Do the charges −1, −1 and 1.05 bind at masses 1, 2/3 and 4?

In the 3D continuum (ħ = 1), three particles with masses 1, 2/3 and 4 and charges −1, −1 and 1.05 have
H = p₁²/2 + 3p₂²/4 + p₃²/8 + 1/r₁₂ − 1.05/r₁₃ − 1.05/r₂₃.
E is the bottom of the spectrum at zero total momentum.

Final and intermediate bounds are rounded outwards (lower ones down, upper ones up), with their coefficients rounded in the safe direction and the masses around a fixed centre up. Percentages come from the printed numbers.

1. The threshold. The atom 13 has reduced mass 0.8 and energy −0.441 and the atom 23 has reduced mass 4/7 and energy −0.315, so binding means E < −0.441. Far away, particle 2 feels −1/(20r), which guarantees some binding but not how much.

2. One exponential. Any state's mean energy bounds E from above. Put r₁₂ = x + y, r₁₃ = x + z, r₂₃ = y + z, with volume r₁₂r₁₃r₂₃ dx dy dz. For the weight exp(−αx − βy − γz), let Π = αβγ. In units of 1/Π³, the overlap (the integral of 1) is 2(α + β + γ)(αβ + αγ + βγ) − 4Π, and the integral of 1/r₁₂ is 2α²β² + (α + β + γ)Π. By parts, ψ = e^(−F) has ⟨p²⟩ = ⟨∇²F⟩/2. Between two exponentials with exponents a, b and a′, b′ at a particle, its p² gives (a + b)(a′ + b′) − (ab′ + a′b)(1 − cos θ), with θ the angle there, and the integral of 1 − cos θ₁ is 4α²(β + γ). Take ψ = exp(−6r₁₃ − r₂₃/2).
ψ² has (α, β, γ) = (12, 1, 13), Π = 156 and overlap 2·26·181 − 4·156 = 8788. 1/r₁₂ gives 2·12² + 4056 = 4344, 1/r₁₃ gives 2·156² + 4056 = 52728 and 1/r₂₃ gives 2·13² + 4056 = 4394.
Then p₁² gives 6·52728 = 316368, p₂² gives (1/2)·4394 = 2197 and p₃² gives 6·52728 + (1/2)·4394 = 318565. The kinetic energy is (1/2)·316368 + (3/4)·2197 + (1/8)·318565 = 1597219/8 and the net attraction is −4344 + 1.05·52728 + 1.05·4394 = 55634.1.
Multiplying the exponents by λ gives ⟨H⟩ ≤ 22.7188λ² − 6.33068λ. At λ ≈ 0.1393, E ≤ −6.33068²/(4·22.7188) ≤ −0.44101. That is 0.0023% below −0.441.

3. Two exponentials. Take ψ = φ + 0.9χ, with φ = exp(2r₁₂ − 7r₁₃ − 8r₂₃) and χ = exp(−9r₁₃ − r₂₃).
φ² has (α, β, γ) = (10, 12, 30), Π = 3600 and overlap 2·52·780 − 4·3600 = 66720. 1/r₁₂ gives 2·120² + 187200 = 216000, 1/r₁₃ gives 2·300² + 187200 = 367200 and 1/r₂₃ gives 2·360² + 187200 = 446400.
Then p₁² gives −2·216000 + 7·367200 = 2138400, p₂² gives −2·216000 + 8·446400 = 3139200 and p₃² gives 7·367200 + 8·446400 = 6141600. The kinetic energy is (1/2)·2138400 + (3/4)·3139200 + (1/8)·6141600 = 4191300 and the net attraction is −216000 + 1.05·367200 + 1.05·446400 = 638280.
φχ has (α, β, γ) = (14, 7, 25), Π = 2450 and overlap 2·46·623 − 4·2450 = 47516. 1/r₁₂ gives 2·98² + 112700 = 131908, 1/r₁₃ gives 2·350² + 112700 = 357700 and 1/r₂₃ gives 2·175² + 112700 = 173950. The three 1 − cos θ give 25088, 7644 and 52500.
Then p₁² gives 45·47516 + 18·25088 = 2589804, p₂² gives 6·47516 + 2·7644 = 300384 and p₃² gives 150·47516 − 79·52500 = 2979900. The kinetic energy is (1/2)·2589804 + (3/4)·300384 + (1/8)·2979900 = 3785355/2 and the net attraction is −131908 + 1.05·357700 + 1.05·173950 = 852649/2.
χ² has (α, β, γ) = (18, 2, 20), Π = 720 and overlap 2·40·436 − 4·720 = 32000. 1/r₁₂ gives 2·36² + 28800 = 31392, 1/r₁₃ gives 2·360² + 28800 = 288000 and 1/r₂₃ gives 2·40² + 28800 = 32000.
Then p₁² gives 9·288000 = 2592000, p₂² gives 32000 and p₃² gives 9·288000 + 32000 = 2624000. The kinetic energy is (1/2)·2592000 + (3/4)·32000 + (1/8)·2624000 = 1648000 and the net attraction is −31392 + 1.05·288000 + 1.05·32000 = 304608.
Relative to φ², the other two have the weights 1.8·(72/49)³ ≈ 5.710600 and 0.81·5³ = 405/4. The sums are about 3578065 for the norm, 181859600 for the kinetic energy and 33914410 for the attraction.
Multiplying the exponents by λ gives ⟨H⟩ ≤ 50.8263λ² − 9.47842λ. At λ ≈ 0.09324, E ≤ −9.47842²/(4·50.8263) ≤ −0.44189.

4. Bazley's lower bound. Since p₃² = (p₁ + p₂)² = 0.53p₁² − 53p₂²/47 + (100/47)(0.47p₁ + p₂)², the kinetic energy is at least that of masses 0.884 and 0.821 around a fixed centre. Without 1/r₁₂ the ground state is exp(−0.9282r₁₃ − 0.86205r₂₃), at −0.487305 − 0.45257625 = −0.93988125, and the next level is 0.3394321875 higher. The bare ground state has ⟨r₁₂⟩ = 3/1.8564 + 3/1.7241 − (3·0.9282² + 7·0.9282·0.86205 + 3·0.86205²)/(2·1.79025³) ≤ 2.449, so by Cauchy–Schwarz 1/r₁₂ is at least 1/2.449 times its projector. That lifts this one state and leaves the next level where it is.
E ≥ −0.93988125 + min(1/2.449, 0.3394321875) ≥ −0.60045.

Result: −0.60045 ≤ E ≤ −0.44189. The system is bound by at least 0.44189 − 0.441 = 0.00089, or about 0.20% of the atom's binding energy. A large basis gives −0.44294 (uncertified), so the proof finds about 46% of the binding.
Step 3's state has ⟨1/r₁₂⟩ ≤ 0.109, ⟨1/r₁₃⟩ ≈ 0.823 and ⟨1/r₂₃⟩ ≈ 0.122. So it stays below −0.441 while the coefficient of 1/r₁₂ is under 1 + 0.00089/0.109 ≥ 1.0081.

Second case. Three particles with masses 1, 2/3 and 4 and charges −1, −0.95 and 1.05 have
H = p₁²/2 + 3p₂²/4 + p₃²/8 + 0.95/r₁₂ − 1.05/r₁₃ − 0.9975/r₂₃.

1. The threshold. The atom 13 has reduced mass 0.8 and energy −0.441 and the atom 23 has reduced mass 4/7 and energy −0.2842875, so binding means E < −0.441. Far away, particle 2 feels −0.0475/r, which guarantees some binding but not how much.

2. One exponential. Take ψ = exp(−6r₁₃ − r₂₃/2).
ψ² has (α, β, γ) = (12, 1, 13), Π = 156 and overlap 2·26·181 − 4·156 = 8788. 1/r₁₂ gives 2·12² + 4056 = 4344, 1/r₁₃ gives 2·156² + 4056 = 52728 and 1/r₂₃ gives 2·13² + 4056 = 4394.
Then p₁² gives 6·52728 = 316368, p₂² gives (1/2)·4394 = 2197 and p₃² gives 6·52728 + (1/2)·4394 = 318565. The kinetic energy is (1/2)·316368 + (3/4)·2197 + (1/8)·318565 = 1597219/8 and the net attraction is −0.95·4344 + 1.05·52728 + 0.9975·4394 = 55620.615.
Multiplying the exponents by λ gives ⟨H⟩ ≤ 22.7188λ² − 6.32915λ. At λ ≈ 0.1393, E ≤ −6.32915²/(4·22.7188) ≤ −0.44080. That is 0.045% above −0.441.

3. Two exponentials. Take ψ = φ + χ/2, with φ = exp(−11r₁₃ − r₂₃) and χ = exp(r₁₂ − 6r₁₃ − 7r₂₃).
φ² has (α, β, γ) = (22, 2, 24), Π = 1056 and overlap 2·48·620 − 4·1056 = 55296. 1/r₁₂ gives 2·44² + 50688 = 54560, 1/r₁₃ gives 2·528² + 50688 = 608256 and 1/r₂₃ gives 2·48² + 50688 = 55296.
Then p₁² gives 11·608256 = 6690816, p₂² gives 55296 and p₃² gives 11·608256 + 55296 = 6746112. The kinetic energy is (1/2)·6690816 + (3/4)·55296 + (1/8)·6746112 = 4230144 and the net attraction is −0.95·54560 + 1.05·608256 + 0.9975·55296 = 641994.56.
φχ has (α, β, γ) = (16, 7, 25), Π = 2800 and overlap 2·48·687 − 4·2800 = 54752. 1/r₁₂ gives 2·112² + 134400 = 159488, 1/r₁₃ gives 2·400² + 134400 = 454400 and 1/r₂₃ gives 2·175² + 134400 = 195650. The three 1 − cos θ give 32768, 8036 and 57500.
Then p₁² gives 55·54752 + 11·32768 = 3371808, p₂² gives 6·54752 + 8036 = 336548 and p₃² gives 156·54752 − 83·57500 = 3768812. The kinetic energy is (1/2)·3371808 + (3/4)·336548 + (1/8)·3768812 = 4818833/2 and the net attraction is −0.95·159488 + 1.05·454400 + 0.9975·195650 = 520767.275.
χ² has (α, β, γ) = (10, 12, 26), Π = 3120 and overlap 2·48·692 − 4·3120 = 53952. 1/r₁₂ gives 2·120² + 149760 = 178560, 1/r₁₃ gives 2·260² + 149760 = 284960 and 1/r₂₃ gives 2·312² + 149760 = 344448.
Then p₁² gives −178560 + 6·284960 = 1531200, p₂² gives −178560 + 7·344448 = 2232576 and p₃² gives 6·284960 + 7·344448 = 4120896. The kinetic energy is (1/2)·1531200 + (3/4)·2232576 + (1/8)·4120896 = 2955144 and the net attraction is −0.95·178560 + 1.05·284960 + 0.9975·344448 = 473162.88.
Relative to φ², the other two have the weights (66/175)³ ≈ 0.05364357 and (1/4)·(22/65)³ ≈ 0.009693218. The sums are about 58756.06 for the norm, 4388039 for the kinetic energy and 674516.8 for the attraction.
Multiplying the exponents by λ gives ⟨H⟩ ≤ 74.6824λ² − 11.4799λ. At λ ≈ 0.07686, E ≤ −11.4799²/(4·74.6824) ≤ −0.44116.

4. Bazley's lower bound. Since p₃² = (p₁ + p₂)² = 0.55p₁² − 11p₂²/9 + (20/9)(0.45p₁ + p₂)², the kinetic energy is at least that of masses 0.880 and 0.838 around a fixed centre. Without 0.95/r₁₂ the ground state is exp(−0.924r₁₃ − 0.835905r₂₃), at −0.4851 − 0.41690761875 = −0.90200761875, and the next level is 0.3126807140625 higher. The bare ground state has ⟨r₁₂⟩ = 3/1.848 + 3/1.67181 − (3·0.924² + 7·0.924·0.835905 + 3·0.835905²)/(2·1.759905³) ≤ 2.495, so by Cauchy–Schwarz 0.95/r₁₂ is at least 0.95/2.495 times its projector.
E ≥ −0.90200761875 + min(0.95/2.495, 0.3126807140625) ≥ −0.58933.

Result: −0.58933 ≤ E ≤ −0.44116. The system is bound by at least 0.44116 − 0.441 = 0.00016, or about 0.036% of the atom's binding energy, which step 2's state missed. A large basis gives −0.44231 (uncertified), so the proof finds about 12% of the binding.
Step 3's state has ⟨1/r₁₂⟩ ≤ 0.0849, ⟨1/r₁₃⟩ ≈ 0.831 and ⟨1/r₂₃⟩ ≈ 0.0904. So it stays below −0.441 while the coefficient of 1/r₁₂ is under 0.95 + 0.00016/0.0849 ≥ 0.9518.